Casimir bounds for a Heisenberg magnet on the infinite edge-decorated cubic lattice

Site i has spin sᵢ and spin vector Sᵢ (ħ = 1), for which its name also stands. Letters name the sites of a cell, subscripts give the cell's coordinates, and H is the sum of h over all translations. Enclose the ground-state energy per cell, e₀, for
  (a) h = a₀₀₀·b₀₀₀ + a₀₀₀·c₀₀₀ + a₀₀₀·d₀₀₀ + 3a₁₀₀·b₀₀₀ + 3a₀₁₀·c₀₀₀ + 3a₀₀₁·d₀₀₀, with all spins 3/2
  (b) h = 2a₀₀₀·b₀₀₀ + 2a₀₀₀·c₀₀₀ + 2a₀₀₀·d₀₀₀ + a₁₀₀·b₀₀₀ + a₀₁₀·c₀₀₀ + a₀₀₁·d₀₀₀, with all spins 1
  (c) h = 3a₀₀₀·b₀₀₀ + 3a₀₀₀·c₀₀₀ + 3a₀₀₀·d₀₀₀ + 4a₁₀₀·b₀₀₀ + 4a₀₁₀·c₀₀₀ + 4a₀₀₁·d₀₀₀, with all spins 3/2
  (d) h = 3a₀₀₀·b₀₀₀ + 3a₀₀₀·c₀₀₀ + 3a₀₀₀·d₀₀₀ + a₁₀₀·b₀₀₀ + a₀₁₀·c₀₀₀ + a₀₀₁·d₀₀₀, with all spins 1

Bounds are rounded outwards (lower ones down, upper ones up). Percentages come from the rounded numbers as printed.

(a) Giving each term its own lowest eigenvalue, e₀ ≥ −45. Larger blocks can do better, and the addition of angular momenta solves some of them. Translates of a term count as the same term.

If the spins of two groups of sites add up to p ≥ q, the scalar product of their spin vectors is at least −q(p + 1). Allowing stars (a site with some of its neighbours), write h as the sum of the left sides in
  2a₁₁₁·(d₁₁₀ + c₁₀₁ + b₀₁₁) ≥ −2·(3/2)·(11/2) = −33/2
  a₁₁₁·(d₁₁₀ + c₁₀₁ + b₀₁₁ + b₁₁₁ + c₁₁₁ + d₁₁₁) ≥ −(3/2)·10 = −15
The shared terms add up: 2 + 1 = 3 for a₀₀₁·d₀₀₀, a₀₁₀·c₀₀₀, a₁₀₀·b₀₀₀. So e₀ ≥ −63/2 = −31.5.

For an upper bound, take the state, repeated in every cell, with
  a₀₀₀ᶻ = −3/2, b₀₀₀ᶻ = c₀₀₀ᶻ = d₀₀₀ᶻ = 3/2
A bond between separate factors of the state gives ⟨Sᵢᶻ⟩⟨Sⱼᶻ⟩. This gives ⟨h⟩ = (−3/2)·(3/2) + (−3/2)·(3/2) + (−3/2)·(3/2) + 3·(3/2)·(−3/2) + 3·(3/2)·(−3/2) + 3·(3/2)·(−3/2) = −27.

Hence −31.5 ≤ e₀ ≤ −27, a gap of 17% of the trial energy's depth below the spectrum's mean (at 0).

(b) Term by term, e₀ ≥ −18.

Allowing stars, write h as the sum of the left sides in
  a₀₀₀·(b₀₀₀ + c₀₀₀ + d₀₀₀) ≥ −1·4 = −4
  a₁₁₁·(d₁₁₀ + c₁₀₁ + b₀₁₁ + b₁₁₁ + c₁₁₁ + d₁₁₁) ≥ −1·7 = −7
Here 1 + 1 = 2 for a₀₀₀·b₀₀₀, a₀₀₀·c₀₀₀, a₀₀₀·d₀₀₀. So e₀ ≥ −11.

For an upper bound, take the state, repeated under the translations (x, y, z) with x + z even, with
  b₁₀₀ + c₁₀₀ + d₁₀₀ (spin 3) and a₁₀₀ coupled to spin 2 up, with scalar product −4 and ⟨a₁₀₀ᶻ⟩ = −2/3, ⟨b₁₀₀ᶻ⟩ = ⟨c₁₀₀ᶻ⟩ = ⟨d₁₀₀ᶻ⟩ = 8/9
  c₀₁₀ + b₀₂₀ + d₀₂₀ (spin 3) and a₀₂₀ coupled to spin 2 up, with scalar product −4 and ⟨c₀₁₀ᶻ⟩ = ⟨b₀₂₀ᶻ⟩ = ⟨d₀₂₀ᶻ⟩ = 8/9, ⟨a₀₂₀ᶻ⟩ = −2/3
In a group of sites at its largest spin p, Sᵢ acts as sᵢ/p times the group's spin, and an inner bond gives sᵢsⱼ. The moments follow from a rule: if spins p and q are coupled to total spin S with Sᶻ = S, the first has the mean z component [S(S+1) + p(p+1) − q(q+1)]/(2S + 2). Two cells give e₀ ≤ [2·(−4/3) + 2·(−2/3)·(8/9) + 2·(−4/3) + (8/9)·(−2/3) − 4/3 + (8/9)·(−2/3) + 2·(−4/3) + 2·(−4/3) + 2·(−4/3) + (8/9)·(−2/3) + (8/9)·(−2/3) + (8/9)·(−2/3)]/2 = −254/27 ≤ −9.4074.

Hence −11 ≤ e₀ ≤ −9.4074, a gap of 17% of the trial energy's depth below the spectrum's mean (at 0).

(c) Term by term, e₀ ≥ −315/4.

Allowing stars, write h as the sum of the left sides in
  a₁₁₁·(d₁₁₀ + c₁₀₁ + b₀₁₁) ≥ −(3/2)·(11/2) = −33/4
  3a₁₁₁·(d₁₁₀ + c₁₀₁ + b₀₁₁ + b₁₁₁ + c₁₁₁ + d₁₁₁) ≥ −3·(3/2)·10 = −45
Here 1 + 3 = 4 for a₀₀₁·d₀₀₀, a₀₁₀·c₀₀₀, a₁₀₀·b₀₀₀. So e₀ ≥ −213/4 = −53.25.

For an upper bound, take the state, repeated under the translations (x, y, z) with x + y even, with
  c₂₁₀ + b₁₂₀ + b₂₂₀ + c₂₂₀ + d₂₂₀ (spin 15/2) and a₂₂₀ coupled to spin 6 up, with scalar product −51/4 and ⟨c₂₁₀ᶻ⟩ = ⟨b₁₂₀ᶻ⟩ = ⟨b₂₂₀ᶻ⟩ = ⟨c₂₂₀ᶻ⟩ = ⟨d₂₂₀ᶻ⟩ = 51/35, ⟨a₂₂₀ᶻ⟩ = −9/7
  a₁₀₀ᶻ = −3/2, d₁₀₀ᶻ = 3/2
Two cells give e₀ ≤ [3·(−51/20) + 3·(−51/20) + 3·(−51/20) + 4·(51/35)·(−3/2) + 4·(51/35)·(−3/2) + 4·(51/35)·(−9/7) + 3·(−3/2)·(51/35) + 3·(−3/2)·(51/35) + 3·(−3/2)·(3/2) + 4·(−51/20) + 4·(−51/20) + 4·(3/2)·(−3/2)]/2 = −9525/196 ≤ −48.5969.

Hence −53.25 ≤ e₀ ≤ −48.5969, a gap of 9.6% of the trial energy's depth below the spectrum's mean (at 0).

(d) Term by term, e₀ ≥ −24.

Allowing stars, write h as the sum of the left sides in
  2a₀₀₀·(b₀₀₀ + c₀₀₀ + d₀₀₀) ≥ −2·1·4 = −8
  a₁₁₁·(d₁₁₀ + c₁₀₁ + b₀₁₁ + b₁₁₁ + c₁₁₁ + d₁₁₁) ≥ −1·7 = −7
Here 2 + 1 = 3 for a₀₀₀·b₀₀₀, a₀₀₀·c₀₀₀, a₀₀₀·d₀₀₀. So e₀ ≥ −15.

For an upper bound, take the state, repeated under the translations (x, y, z) with z even, with
  b₀₀₀ + c₀₀₀ + d₀₀₀ (spin 3) and a₀₀₀ coupled to spin 2 up, with scalar product −4 and ⟨a₀₀₀ᶻ⟩ = −2/3, ⟨b₀₀₀ᶻ⟩ = ⟨c₀₀₀ᶻ⟩ = ⟨d₀₀₀ᶻ⟩ = 8/9
  a₀₀₁ᶻ = −1, b₀₀₁ᶻ = c₀₁₁ᶻ = d₀₀₁ᶻ = 1
Two cells give e₀ ≤ [3·(−4/3) + 3·(−4/3) + 3·(−4/3) + (8/9)·(−2/3) + (8/9)·(−2/3) + (8/9)·(−1) + 3·(−1) + 3·(−1) + 3·(−1) − 1 − 1 − 2/3]/2 = −695/54 ≤ −12.8703.

Hence −15 ≤ e₀ ≤ −12.8703, a gap of 17% of the trial energy's depth below the spectrum's mean (at 0).